Temple's bound for LiH₃⁵⁺ as a piece of the face-centred cubic lattice

Nuclei 1–4, of charges 1, 3, 1, 1, are fixed at (0,0,1), (1,0,0), (2,0,1) and (3,1,1), in units of 1.2/√2. An electron in ℝ³, at distances r₁, …, r₄ from them, has H = −½Δ − 1/r₁ − 3/r₂ − 1/r₃ − 1/r₄ in atomic units. We enclose its ground energy E from a trial function's mean ⟨H⟩ and variance σ².

Bounds are rounded outwards (lower ones down, upper ones up), and gaps come from the printed numbers. Each basis's ⟨H⟩ and Eckart's numerator are rounded up, and ρ and Eckart's denominator down.

The point group is C₁, and no two sites are equivalent. The distances, which the sums use unrounded, are
site | to 1 | to 2 | to 3 | to 4 | others' charge/distance, summed | ⟨H⟩ in its 1s orbital
1 | 0 | 1.2 | 1.70 | 2.68 | 3.46 | −3.40
2 | 1.2 | 0 | 1.2 | 2.08 | 2.15 | −6.64
3 | 1.70 | 1.2 | 0 | 1.2 | 3.92 | −3.70
4 | 2.68 | 2.08 | 1.2 | 0 | 2.65 | −2.91

If ρ is at most the next level, then ⟨(H−E)(H−ρ)⟩ ≥ 0, so E ≥ ⟨H⟩ − σ²/(ρ − ⟨H⟩) once ⟨H⟩ < ρ. Birman–Schwinger with N Sturmian shells on each of the 4 sites and a bounded tail certifies these floors under the first three levels:
N | lowest | second | third | time
2 | −8.08 | −4.29 | −3.98 | 50 ms
4 | −7.02 | −3.80 | −3.41 | 70 ms
6 | −6.81 | −3.73 | −3.34 | 0.2 s
8 | −6.75 | −3.71 | −3.32 | 1.1 s
9 | −6.728 | −3.700 | −3.314 | 2.4 s
So take ρ = −3.7.

As a first trial function u, add up
3e^(−r₂²) + 10e^(−8r₂²).
With T = −½Δ and V = T − H, normalized u has ⟨T⟩ = 4.23, ⟨V⟩ = 10.60, ‖Tu‖² = 59.3, 2⟨Tu,Vu⟩ = 164.8 and ⟨V²⟩ = 173.8. So ⟨H⟩ is in [−6.38, −6.37] and σ² = ‖Hu‖² − ⟨H⟩² ≈ 59.3 − 164.8 + 173.8 − 40.6, from unrounded integrals, is at most 27.8, which gives E ≥ −6.38 − 27.8/2.67 ≥ −16.8.

Now give each site Gaussians with exponents 0.2×2.5ʲ, j = 0–31 for s, 1–10 for p, 1–6 for d and 2–4 for f; the interval integrals take 11 s. Temple uses the Ritz vector, and Lehmann's bound is Temple's maximized over the basis, which grows in j or in angular momentum, whichever gives the smaller σ². The split is the percentage of σ² within 0.04 of a site, from 0.04 to 0.4, and beyond 0.4 (uncertified).
basis | size | ⟨H⟩ | σ² ≤ | split | Temple | Lehmann | its gap/(−E)
s, j≤3 | 16 | −6.231 | 19.9 | 38/54/8 | −14.10 | −9.12 | 43%
s, j≤6 | 28 | −6.649 | 15.2 | 86/13/1 | −11.81 | −8.35 | 25%
s, j≤10 | 44 | −6.662 | 3.14 | 96/1/3 | −7.73 | −7.39 | 11%
s, j≤15 | 64 | −6.662 | 0.432 | 73/6/21 | −6.81 | −6.81 | 2.2%
s, j≤20 | 84 | −6.6623 | 0.148 | 22/17/61 | −6.713 | −6.703 | 0.61%
sp, j≤20 | 204 | −6.6790 | 0.0409 | 80/5/15 | −6.693 | −6.692 | 0.19%
sp, j≤25 | 224 | −6.67906 | 0.0118 | 32/16/52 | −6.6831 | −6.6823 | 0.049%
spd, j≤25 | 344 | −6.67946 | 0.00415 | 80/5/15 | −6.6809 | −6.6808 | 0.020%
spd, j≤31 | 368 | −6.679460 | 0.00116 | 28/19/53 | −6.67985 | −6.67975 | 0.0043%
spdf, j≤31 | 452 | −6.679477 | 0.000507 | 47/13/40 | −6.67965 | −6.67963 | 0.0023%
In the last row Temple's bound is 0.000507/2.98 ≈ 0.00017 under ⟨H⟩, and beats the Sturmian floor −6.728.

Raising the top exponent from 1907 to 186265 divides σ² by 7.3 and lifts Temple's bound by 0.92, while the unrounded ⟨H⟩ moves by 6×10⁻⁵. A missing cusp costs variance in proportion to (charge × ψ)² at the site. The best ψ has |ψ| = 0.15 at {1}, |ψ| = 2.9 at {2}, |ψ| = 0.18 at {3} and |ψ| = 0.016 at {4}, which, counting every site, predicts shares of <1%, 100%, <1% and <1%; within 0.04 of the sites, the row s, j≤10 has <1%, 100%, <1% and <1%. In the row s, j≤6, Lehmann's vector cuts Temple's error, measured from −6.679477, 3.1-fold although only 35% of it is the wanted state; 54% is the last row's second Ritz state, at −3.69.

Leaving out some of the 452 functions moves the two unrounded bounds as follows:
left out | ⟨H⟩ rises by | Lehmann falls by
j>10 | 6.0×10⁻⁵ | 0.21
exponents up to 0.5 | 0.00043 | 0.00057
p | 0.0038 | 0.0047
d | 0.00034 | 0.0014
f | 1.7×10⁻⁵ | 0.00012
those on {1} | 0.00090 | 0.0045
those on {2} | 0.89 | 0.71
those on {3} | 0.0012 | 0.0014
those on {4} | 8.9×10⁻⁶ | 2.8×10⁻⁵

With ρ = −4.29 from N = 2, Temple's last gap would be 0.00021 in place of 0.00017. Lehmann's method with two levels under ρ = −3.32 gives E ≥ −6.67961. Its floor for the second level, with the second Ritz value, puts that level in [−3.68688, −3.68629], which is [2.99259, 2.99332] above E. By Eckart's inequality, at most (⟨H⟩ − E)/(ρ − E) ≤ 0.00014/2.97 ≤ 4.8×10⁻⁵ of the last Ritz vector's squared norm lies outside the true state. Altogether −6.67961 ≤ E ≤ −6.679477.